Choosing moments to bound the energy of [7]dendralene in the Hubbard model

The molecule is C₁₄H₁₆, with the SMILES C=CC(=C)C(=C)C(=C)C(=C)C(=C)C=C. Its 14 carbons, numbered in that order, have one π orbital each, and the 13 bonds are 1–2–3–4, 5–6, 7–8, 9–10, 11–12, 13–14, 3–5, 5–7, 7–9, 9–11 and 11–13. The Hamiltonian is H = −t Σ hᵢⱼ + U Σ nᵢ↑nᵢ↓, where hᵢⱼ = Σσ (c†ᵢσ cⱼσ + h.c.) hops along a bond. Here t = 1 and U = 8, so energies are in units of t.

E₀ is the lowest energy of this finite lattice model with 14 π electrons. Which of 10 families of constraints raise a lower bound on it most?

Bounds are rounded outwards (lower ones down, upper ones up). Unless stated otherwise, gaps and percentages come from the printed numbers.

The Hückel levels are ±2.285, ±1.932, ±1.453, ±1, ±0.688, ±0.518 and ±0.438, so 14 free electrons close a shell below a gap of 0.876, at a total of −16.63. With the interaction, the best determinant found, which breaks spin symmetry with |n↑ − n↓| up to 0.97, gives E₀ ≤ −3.1840, and a matrix-product state of bond dimension 200 gives E₀ ≤ −4.3303. Their difference, 1.1463, serves as the correlation energy.

A ground state makes the matrix ⟨A†B⟩ positive semidefinite for A, B in any list of operators, and has ⟨A†(Σnᵢ − 14)⟩ = 0, so the least ⟨H⟩ under these conditions is a lower bound. The first list has 1, cᵢσ, nᵢ, nᵢ↑nᵢ↓, cᵢ↑cᵢ↓, the spins Sᵢ and their adjoints. Averaging over spin rotations, particle–hole conjugation and the symmetry (1↔14, 2↔13, 3↔11, 4↔12, 5↔9, 6↔10) leaves 229 unknown moments, and the bound is −16.6277, which up to rounding is no better than dropping the interaction. No state has the optimal moments found. They make atom 3 empty, single and double with probabilities p₀ = 0.000, p₁ = 1.000 and p₂ = 0.000, for which Cauchy–Schwarz limits √(⟨h₂₃⟩² + ⟨h₃₄⟩² + ⟨h₃₅⟩²) to √(8p₁)(√p₀ + √p₂) = 0.00, yet they have √(0.825² + 1.651² + 0.755²) = 1.99.

At atom 3 the equations of motion are
  [c₃↑, H] = −c₂↑ − c₄↑ − c₅↑ + 8n₃↓c₃↑,
  [n₃↓c₃↑, H] = 8n₃↓c₃↑ − (n₃↓c₂↑ − S⁻₃c₂↓ + c†₂↓c₃↑c₃↓) − (n₃↓c₄↑ − S⁻₃c₄↓ + c†₄↓c₃↑c₃↓) − (n₃↓c₅↑ − S⁻₃c₅↓ + c†₅↓c₃↑c₃↓).
They suggest some of these 10 candidates, each taken together with adjoints, spin-rotated images and i ↔ j:
- Hubbard operators: nᵢ↓cᵢ↑ on the 14 atoms
- singlet pairs: cᵢ↑cⱼ↓ − cᵢ↓cⱼ↑ on the 13 bonds
- triplet pairs: cᵢ↑cⱼ↑ on the 13 bonds
- spin-dressed electrons: Sᶻᵢcⱼ↑ + S⁻ᵢcⱼ↓ on the 13 bonds
- charge-dressed electrons: nᵢcⱼ↑ on the 13 bonds
- spin-3/2 operators: S⁺ᵢcⱼ↓ on the 13 bonds
- assisted hops: Σσ (nᵢ,−σ − ½)c†ᵢσ cⱼσ on the 13 bonds
- distant charge dressings: nᵢcₖ↑ on the 17 pairs i, k two bonds apart
- distant pairs: cᵢσ cₖσ′ on the 17 pairs i, k two bonds apart
- three-site density matrices: ρ ⪰ 0 on the 17 connected triples

Each round tries every candidate left. The table gives the share of the remaining gap that it closes, and the best is kept. A row ends when its family is kept. Nothing tried in round 6 reaches 2%, so we stop there. Figures for sets whose bounds aren't printed use unrounded values.

candidate | round 1 | round 2 | round 3 | round 4 | round 5 | round 6
Hubbard operators | 90%
singlet pairs | 75% | 0% | 0% | 5% | 0.5% | 0%
triplet pairs | 0% | 0% | 0% | 0% | 0% | 0%
spin-dressed electrons | 0% | 61%
charge-dressed electrons | 83% | 21% | 4% | 12%
spin-3/2 operators | 0% | 0% | 54% | 0% | 0% | 0%
assisted hops | 70% | 0% | 0% | 1% | 1% | 1%
distant charge dressings | 0% | 1% | 1% | 1% | 7%
distant pairs | 0% | 0% | 45% | 0% | 0% | 0%
three-site density matrices | 89% | 24% | 66%

round | added | moments | largest block | seconds for the kept set | E₀ ≥ | gap/correlation energy
1 | Hubbard operators | 296 | 16 | 0.04 | −5.5084 | 103%
2 | spin-dressed electrons | 522 | 30 | 0.1 | −4.7952 | 41%
3 | three-site density matrices | 773 | 30 | 0.4 | −4.4865 | 14%
4 | charge-dressed electrons | 1078 | 44 | 0.7 | −4.4683 | 12%
5 | distant charge dressings | 1702 | 61 | 2.0 | −4.4587 | 11%

The spin-dressed electrons work together with the Hubbard operators: they raise the bound by under 0.001 in round 1, but by 0.7132 in round 2. Once the Hubbard operators are in, the gain from three-site density matrices falls from 11.000 to 0.284. Leaving one family out of the final set multiplies its gap by 3.9 (Hubbard operators), 4.6 (spin-dressed electrons), 3.4 (three-site density matrices), 1.20 (charge-dressed electrons) and 1.07 (distant charge dressings).

Here are some uncertified moments of the optima found, beside the symmetry-averaged trial state's. Spin correlations are left out where the energy needn't fix them yet.

moment | round 1 | round 2 | round 5 | trial state
⟨n₁↑n₁↓⟩ | 0.024 | 0.024 | 0.026 | 0.025
⟨n₂↑n₂↓⟩ | 0.042 | 0.040 | 0.039 | 0.037
⟨n₃↑n₃↓⟩ | 0.056 | 0.052 | 0.049 | 0.047
⟨n₄↑n₄↓⟩ | 0.021 | 0.023 | 0.024 | 0.025
⟨n₅↑n₅↓⟩ | 0.055 | 0.052 | 0.050 | 0.047
⟨n₆↑n₆↓⟩ | 0.022 | 0.023 | 0.024 | 0.025
⟨n₇↑n₇↓⟩ | 0.055 | 0.052 | 0.050 | 0.047
⟨h₁₂⟩ | 0.832 | 0.812 | 0.832 | 0.840
⟨h₂₃⟩ | 0.704 | 0.576 | 0.468 | 0.431
⟨h₃₄⟩ | 0.777 | 0.751 | 0.777 | 0.793
⟨h₃₅⟩ | 0.660 | 0.565 | 0.495 | 0.419
⟨h₅₆⟩ | 0.782 | 0.753 | 0.767 | 0.796
⟨h₅₇⟩ | 0.664 | 0.564 | 0.499 | 0.421
⟨h₇₈⟩ | 0.781 | 0.754 | 0.764 | 0.796
⟨S₁·S₂⟩ | – | −0.614 | −0.627 | −0.640
⟨S₂·S₃⟩ | – | −0.360 | −0.220 | −0.198
⟨S₃·S₄⟩ | – | −0.547 | −0.557 | −0.581
⟨S₃·S₅⟩ | – | −0.347 | −0.224 | −0.181
⟨S₅·S₆⟩ | – | −0.549 | −0.549 | −0.584
⟨S₅·S₇⟩ | – | −0.345 | −0.223 | −0.182

With the multipliers checked in interval arithmetic, the families kept give −4.4587 ≤ E₀ ≤ −4.3303. For other values of U, here is the bracket with the first list and Hubbard operators, and the share of it that one more family closes.

U | 1 | 2 | 4 | 16
E₀ ≤ | −13.468 | −10.959 | −7.540 | −2.257
E₀ ≥ | −13.627 | −11.450 | −8.560 | −3.088
singlet pairs | 0% | 0% | 0% | 0%
triplet pairs | 0% | 0% | 0% | 0%
spin-dressed electrons | 66% | 63% | 60% | 63%
charge-dressed electrons | 30% | 23% | 20% | 18%
spin-3/2 operators | 0% | 0% | 0% | 0%
assisted hops | 0% | 0% | 0% | 0%
distant charge dressings | 14% | 10% | 4% | 0.2%
distant pairs | 0% | 0% | 0% | 0%
three-site density matrices | 10% | 14% | 18% | 28%